Lower bounds from smaller clusters, for charges (−1, −2, +1, +2, −1) of masses (10, 5, 2, 1, 1) in a plane

Five point charges move in a continuous plane, with H = Σ pᵢ²/2mᵢ + Σᵢ<ⱼ qᵢqⱼ/rᵢⱼ and ħ = 1. Particles 1 to 5 have charges −1, −2, +1, +2, −1 and masses 10, 5, 2, 1, 1. E is the bottom of the spectrum, at zero total momentum. Labels such as 13 name groups of particles. Bound E by splitting H.

Bounds are rounded outwards (lower ones down, upper ones up). Gaps, and percentages of them, come from the printed numbers.

If H is split into pieces, E is at least the sum of their ground energies. An attraction −g/r with kinetic energy νk²/2, where the momentum k is conjugate to the separation, has the ground energy −2g²/ν. An isolated pair has ν = 1/mᵢ + 1/mⱼ:
attracting pairs | g | ν | energy alone
13 | 1 | 0.6 | −10/3
14 | 2 | 1.1 | −80/11
23 | 2 | 0.7 | −80/7
24 | 4 | 1.2 | −80/3
35 | 1 | 1.5 | −4/3
45 | 2 | 2 | −4

Drop the repulsions (12, 15, 25, 34) and divide each particle's kinetic energy equally among its attractions. Rounded down, the pairs get ν₁₃ = 0.2166; ν₁₄ = 0.3833; ν₂₃ = 4/15; ν₂₄ = 13/30; ν₃₅ = 2/3; ν₄₅ = 5/6, so E ≥ −2[1/0.2166 + 4/0.3833 + 4/(4/15) + 16/(13/30) + 1/(2/3) + 4/(5/6)] ≥ −146.56. Better, particle 1 gives 0.38 to 13 and 0.62 to 14; 2 gives 0.31 to 23 and 0.69 to 24; 3 gives 0.32 to 13 and 0.68 to 23; 4 gives 0.34 to 14 and 0.66 to 24; 5 gives 0.33 to 35 and 0.67 to 45. Then ν₁₃ = 0.198; ν₁₄ = ν₂₃ = 0.402; ν₂₄ = 0.798; ν₃₅ = 0.33; ν₄₅ = 0.67, and E ≥ −2[1/0.198 + 2 × 4/0.402 + 16/0.798 + 1/0.33 + 4/0.67] ≥ −108.01.

At zero total momentum p₁ can be eliminated, and any combination Σcₙpₙ with cⱼ − cᵢ = 1 (and c₁ = 0) is conjugate to the separation of i and j. A semidefinite program picks
k₁₃ = 0.386p₂ + p₃ + 0.293p₄ + 0.362p₅, ν₁₃ = 0.277
k₁₄ = 0.445p₂ + 0.297p₃ + p₄ + 0.373p₅, ν₁₄ = 0.55
k₂₃ = −0.325p₂ + 0.675p₃ − 0.162p₄ + 0.006p₅, ν₂₃ = 0.528
k₂₄ = −0.306p₂ − 0.118p₃ + 0.694p₄ + 0.015p₅, ν₂₄ = 0.985
k₃₅ = −0.009p₂ − 0.194p₃ + 0.023p₄ + 0.806p₅, ν₃₅ = 0.503
k₄₅ = −0.026p₂ + 0.021p₃ − 0.189p₄ + 0.811p₅, ν₄₅ = 1.002
To three decimals, Σνk² is 0.299p₂² + 0.599p₃² + 1.098p₄² + 1.099p₅² + 0.199p₂·p₃ + 0.199p₂·p₄ + 0.199p₂·p₅ + 0.2p₃·p₄ + 0.2p₃·p₅ + 0.2p₄·p₅, and twice the kinetic energy is 0.3p₂² + 0.6p₃² + 1.1p₄² + 1.1p₅² + 0.2p₂·p₃ + 0.2p₂·p₄ + 0.2p₂·p₅ + 0.2p₃·p₄ + 0.2p₃·p₅ + 0.2p₄·p₅. Unrounded, the latter minus the former is positive semidefinite. So E ≥ −2[1/0.277 + 4/0.55 + 4/0.528 + 16/0.985 + 1/0.503 + 4/1.002] ≥ −81.37.

A triple can also keep part of a repulsion. Each takes a positive part of the kinetic form, which fixes its three ν (rounded here, with their shares of the isolated values; the rest of each is spent in triples that lack that pair). Its energy is at least inf (hφ)/φ for its Hamiltonian h and any φ > 0 (Barta). Here log φ is a polynomial of 255 terms in compactified distances, and Bernstein expansions verify the infimum. With optimized shares:
134: potential −0.04/r₁₃ − 0.02/r₁₄ + 0.04/r₃₄, with ν₁₃ = 0.017217 (2.9%), ν₁₄ = 0.004900 (0.45%), ν₃₄ = 0.003747 (0.25%). Its pair 13 alone would have −0.186, and the triple is above −0.195.
234: potential −1.68/r₂₃ − 1.48/r₂₄ + 1.96/r₃₄, with ν₂₃ = 0.4747 (68%), ν₂₄ = 0.3743 (31%), ν₃₄ = 0.2993 (20%). Its pair 23 alone would have −11.89, and the triple is above −12.100.
123: potential −0.44/r₁₃ − 0.32/r₂₃ + 0.32/r₁₂, with ν₁₃ = 0.1955 (33%), ν₂₃ = 0.1356 (19%), ν₁₂ = 0.0167 (5.6%). Its pair 13 alone would have −1.981, and the triple is above −2.664, by a smaller φ of 71 terms.
135: potential −0.52/r₁₃ − 1/r₃₅ + 1/r₁₅, with ν₁₃ = 0.2053 (34%), ν₃₅ = 0.7291 (49%), ν₁₅ = 0.2559 (23%). Its pair 35 alone would have −2.743, and the triple is above −2.787.
124: potential −1.98/r₁₄ − 1.6/r₂₄ + 1.68/r₁₂, with ν₁₄ = 0.8117 (74%), ν₂₄ = 0.5382 (45%), ν₁₂ = 0.0844 (28%). Its pair 14 alone would have −9.660, and the triple is above −13.650, by a smaller φ of 71 terms.
245: potential −0.92/r₂₄ − 2/r₄₅ + 2/r₂₅, with ν₂₄ = 0.2811 (23%), ν₄₅ = 1.2989 (65%), ν₂₅ = 0.5189 (43%). Its pair 45 alone would have −6.159, and the triple is above −6.251.
No attraction goes to 235, 145 or 345. So E ≥ −0.195 − 12.100 − 2.664 − 2.787 − 13.650 − 6.251 ≥ −37.65.

From above, 300 correlated Gaussians give E ≤ −31.31, in ball arithmetic. Relative to that energy:
pieces | E ≥ | gap | seconds
pairs, equal shares | −146.56 | 368% | –
pairs, tuned shares | −108.01 | 245% | –
pairs, mixed momenta | −81.37 | 160% | 0.05
triples | −37.65 | 20% | 320
Thus −37.65 ≤ E ≤ −31.31, from the row for triples. Triples close 87% of the gap that pairs leave.

The rest is uncertified. The triples' own trial energies add up to −35.93, so up to about 27% of their gap comes from bounding them, and the rest from the splitting. With the repulsions dropped, the best triples would give about −77.0. In the Gaussian state the repulsion is 8.76 (12), 0.0274 (15), 0.0548 (25) and 8.96 (34), or 36% of the pairs' gap of 50.06. Each triple's mean in that state exceeds its bound. The last column is the loss, relative to |E|, of the best splitting without that triple and its copies.
triple | mean | excess, over all copies | loss without it
134 | −0.075 | 0.120 | under 0.5%
234 | −10.302 | 1.798 | 23%
123 | −2.023 | 0.641 | 1.4%
135 | −1.934 | 0.853 | 3.1%
124 | −11.282 | 2.368 | 35%
245 | −5.702 | 0.549 | 14%

The relaxations' optimal ⟨1/r⟩, beside the Gaussian state's:
pairs | coupling | pairs' optimum | triples' optimum | Gaussians
12 | +2 | dropped | 4.3 | 4.38
13 | −1 | 14.4 | 7.9 | 6.36
14 | −2 | 14.5 | 7.7 | 5.57
15 | +1 | dropped | 1.3 | 0.0274
23 | −2 | 15.2 | 8.5 | 6.73
24 | −4 | 16.2 | 11 | 12.4
25 | +2 | dropped | 1.3 | 0.0274
34 | +2 | dropped | 3.2 | 4.48
35 | −1 | 7.95 | 2.7 | 0.0275
45 | −2 | 7.98 | 2.6 | 0.0275